The spin of five strongly repelling electrons on a wheel with 8 spokes

The nine sites have one orbital each, and the 16 bonds are 1–2–…–9, 1–8, 1–9, 2–9, 3–9, 4–9, 5–9, 6–9 and 7–9. The Hamiltonian is H = −t Σ hᵢⱼ + U Σ nᵢ↑nᵢ↓, where hᵢⱼ = Σσ (c†ᵢσ cⱼσ + h.c.) hops along a bond. Here t = 1, so energies are in units of t.

This finite Hubbard model holds five electrons, and E(S) is its lowest energy with total spin S. Which spin does the ground state have at large U, and from which U on can that be proved?

Each U that suffices for the proof is rounded up, as are bounds marked ≤. Ratios come from the printed numbers.

The one-electron levels are −4, −1.4142 (twice), 0 (twice), 1.4142 (twice) and 2 (twice). The fully polarized state fills the lowest five, for an energy of −6.8284 at any U. Let T be the hopping, P project on states with no doubly occupied site, and Q = 1 − P. At U = ∞ only PTP is left.

S | multiplets in P | in Q | lowest of T | lowest of PTP
1/2 | 630 | 1260 | −12.2426 | −7.8026
3/2 | 504 | 504 | −10.8284 | −7.5252
5/2 | 126 | 0 | −6.8284 | −6.8284

The doublet wins at U = ∞, and since that state feels no repulsion, its energy E* ≈ −7.8026 is an upper bound at every U. For another spin, let γ be the height of PTP above E*, and κ the depth of T below E*, so that Q(H − E*)Q ≥ U − κ. With B = QTP, the Schur complement shows that this spin lies above E* once U > κ + ‖B(PTP − E*)⁻¹B†‖, and more crudely once U > κ + ‖B‖²/γ. For S = 3/2 the crude value is about 3.0258 + 21.34/0.2774. Keeping all of QHQ gives the exact U at which the spin passes E*. Each value is rounded up and verified (1.5 s in all), and covers every larger U. S = 5/2 has no states in Q, and stays above E*.

S | κ | γ | ‖B‖² | U that suffices: crude | with the resolvent | with all of QHQ
3/2 | 3.0258 | 0.2774 | 21.34 | 80.0 | 63.1 | 56.7

So the ground state is a doublet for every U ≥ 56.7. The crude test asks for 1.41 times that, and the resolvent for 1.11 times. The doublet's own energy is lower at finite U, and an upper bound found at one U holds for all smaller U. Using it in place of E* extends the proof a step at a time.

from U | E(1/2) ≤ | first other spin to reach it | proved down to U
56.7 | −8.1424 | 3/2 | 23.9
23.9 | −8.5576 | 3/2 | 12.9
12.9 | −9.0674 | 3/2 | 7.21
7.21 | −9.7130 | 3/2 | 3.52
3.52 | −10.5756 | 3/2 | 0.64
0.64 | −11.8426 | none | 0

Together these prove S = 1/2 for all U ≥ 0. Uncertified values of E(S) − E*, for the spins that depend on U, are:

U | S = 1/2 | S = 3/2
2 | −3.348 | −2.313
5 | −2.357 | −1.604
10 | −1.532 | −0.967
20 | −0.882 | −0.443
50 | −0.383 | −0.035
100 | −0.197 | 0.117
200 | −0.100 | 0.197

Other electron numbers N < 9 go the same way, where no spin has over 2600 multiplets.

N | E* | other S | κ | γ | ‖B‖² | U with the resolvent | with all of QHQ
2 | −6.6005 (S = 0) | 1 | −1.1863 | 1.1863 | 0.00 | 0 | 0
3 | −7.4708 (S = 1/2) | 3/2 | −0.6424 | 0.6424 | 0.00 | 0 | 0
4 | −8.1664 (S = 1) | 0 | 2.6620 | 0.3863 | 26.71 | 43.8 | 36.6
4 | the same | 2 | −1.3380 | 1.3380 | 0.00 | 0 | 0